Quantum energy of scalar vibrations on the square-kagome lattice at T = 1/4

The infinite square-kagome lattice has sites A to F in each cell (r₁,r₂). The bonds are A–B, A–C, A–D, A–F(0,−1), B–C(1,0), B–E, B–F(0,−1), C–D, C–E(−1,0), D–E, D–F, E–F and their translates, where a bare letter means cell 0. Each site has one displacement u, with mass 1 and a pinning energy (1/2)u². Bonds have energy ½κ(u − u′)², with κ = 1 on every bond. With ħ and Boltzmann's constant 1, bound W, the excess of the quantum over the classical mean energy per mode.

Bounds are rounded outwards (lower ones down, upper ones up), and the gaps between them come from the printed numbers.

W is the mean of g = T(y coth y − 1), y = 2√x, over the eigenvalues x = ω² of D, the matrix of force constants. As a sum of 2Tx/(x + ν²) over Matsubara frequencies ν, g(x) has derivatives of alternating sign. The largest absolute row sum of D is 9, so x ≤ 9, and pinning gives x ≥ 1.

Summing the squares in a row of Dᵏ gives the diagonal of D²ᵏ.
At A, B, D and E, D²: 5² + 4×1² = 29; D⁴: 29² + 4×9² + 2² + 6×1² = 1175; D⁶: 181² + 2×68² + 2×67² + 26² + 4×13² + 2×12² + 12×1² = 52639.
At C and F, D²: 5² + 4×1² = 29; D⁴: 29² + 4×9² + 8×1² = 1173; D⁶: 181² + 4×67² + 4×13² + 4×12² + 2×2² + 8×1² = 51985; D⁸: 1173² + 4×474² + 4×122² + 4×104² + 2×34² + 8×17² + 6×2² + 12×1² = 2382093.

For k = 0, 1, …, the moments mₖ = ⟨xᵏ⟩ begin 1, 5, 29, 181, 3523/3, 23375/3, 52421, 1067711/3. The means of (9 − x)xᵏ begin 4, 16, 80, 1364/3, 8332/3, 17704. Those of (x − 1)xᵏ begin 4, 24, 152, 2980/3, 19852/3, 133888/3, and with both factors 12, 64, 1124/3, 6968/3.

A Gauss, Radau or Lobatto rule replaces the spectrum by a few weighted nodes with the same moments up to order K, fixing none, one or both ends of x's range as nodes. The others are the roots of a polynomial that is orthogonal under the weight which vanishes at those ends. The rule integrates a Hermite interpolant of g, whose remainder has one sign, so rules with a node at 1 give lower bounds and the others upper bounds.
K = 1: Lobatto gives (1/2) g(1) + (1/2) g(9) ≈ 0.134 + 0.625, so W ≥ 0.759.
   Gauss gives g(5), so W ≤ 0.869.
K = 2: Radau gives (1/5) g(1) + (4/5) g(6) ≈ 0.0537 + 0.7799, so W ≥ 0.833.
   Radau gives (4/5) g(4) + (1/5) g(9) ≈ 0.601 + 0.250, so W ≤ 0.851.
K = 3: Lobatto gives (2/13) g(1) + (108/143) g(16/3) + (1/11) g(9) ≈ 0.04133 + 0.68344 + 0.11364, so W ≥ 0.8384.
   Gauss, from the roots of x² − 9x + 16, gives 0.37873 g((9 − √17)/2) + 0.621268 g((9 + √17)/2) ≈ 0.20217 + 0.64044, so W ≤ 0.8427.
K = 4: Radau, from the roots of 6x² − 61x + 138, gives (7/83) g(1) + 0.3803845 g((61 − √409)/12) + 0.535278 g((61 + √409)/12) ≈ 0.022658 + 0.255939 + 0.562529, so W ≥ 0.84112.
   Radau, from the roots of 12x² − 101x + 164, gives 0.32447 g(2.1975) + 0.64469 g(6.2192) + (7/227) g(9) ≈ 0.16066 + 0.64278 + 0.03855, so W ≤ 0.84199.
K = 5: Lobatto, from the roots of 45x² − 438x + 931, gives (79/1076) g(1) + 0.3498743 g((73 − √674)/15) + 0.566453 g((73 + √674)/15) + (13/1268) g(9) ≈ 0.019725 + 0.222839 + 0.585918 + 0.012816, so W ≥ 0.84129.
   Gauss, from the roots of 21x³ − 267x² + 989x − 1003, gives 0.187717 g(1.6634) + 0.332137 g(4.1773) + 0.480146 g(6.8736) ≈ 0.07552 + 0.25658 + 0.50941, so W ≤ 0.84151.
K = 6: Radau, from the roots of 195x³ − 2697x² + 11397x − 14321, gives (127/2713) g(1) + 0.212158 g(2.30118) + 0.2864323 g(4.616589) + 0.4545978 g(6.912998) ≈ 0.012576 + 0.108626 + 0.236224 + 0.484010, so W ≥ 0.841436.
   Radau, from the roots of 1185x³ − 14631x² + 52143x − 50647, gives 0.1695811 g(1.587603) + 0.3245308 g(3.958656) + 0.503280 g(6.80058) + 0.002608 g(9) ≈ 0.0658332 + 0.2419424 + 0.5304435 + 0.0032600, so W ≤ 0.841480.

Gaps are relative to the last row's midpoint, W ≈ 0.841.
K | W ≥ | W ≤ | gap/W
6 | 0.841436 | 0.841480 | 0.0052%
7 | 0.841446 | 0.841459 | 0.0015%
8 | 0.8414539 | 0.8414565 | 0.00031%
9 | 0.84145452 | 0.84145518 | 7.8×10⁻⁵%
These rules and 20 exact moments took 0.1 s. The Wigner–Kirkwood series begins 5/3 − 116/45 + 5792/945 − 225472/14175 ≈ −10.69, with growing terms. Over a range of T, K = 8 gives:
T | W ≥ | W ≤
1 | 0.381542 | 0.381543
1/2 | 0.628008 | 0.628009
1/4 | 0.841453 | 0.841457
1/8 | 0.964749 | 0.964767
1/16 | 1.027236 | 1.027256

Taking diagonal elements on E alone, with moments 1, 5, 29, 181, 1175, 7807, …, bounds its kinetic energy per coordinate: 0.54569528 ≤ ⟨p²/2m⟩ ≤ 0.54569559, where classically it is 1/8.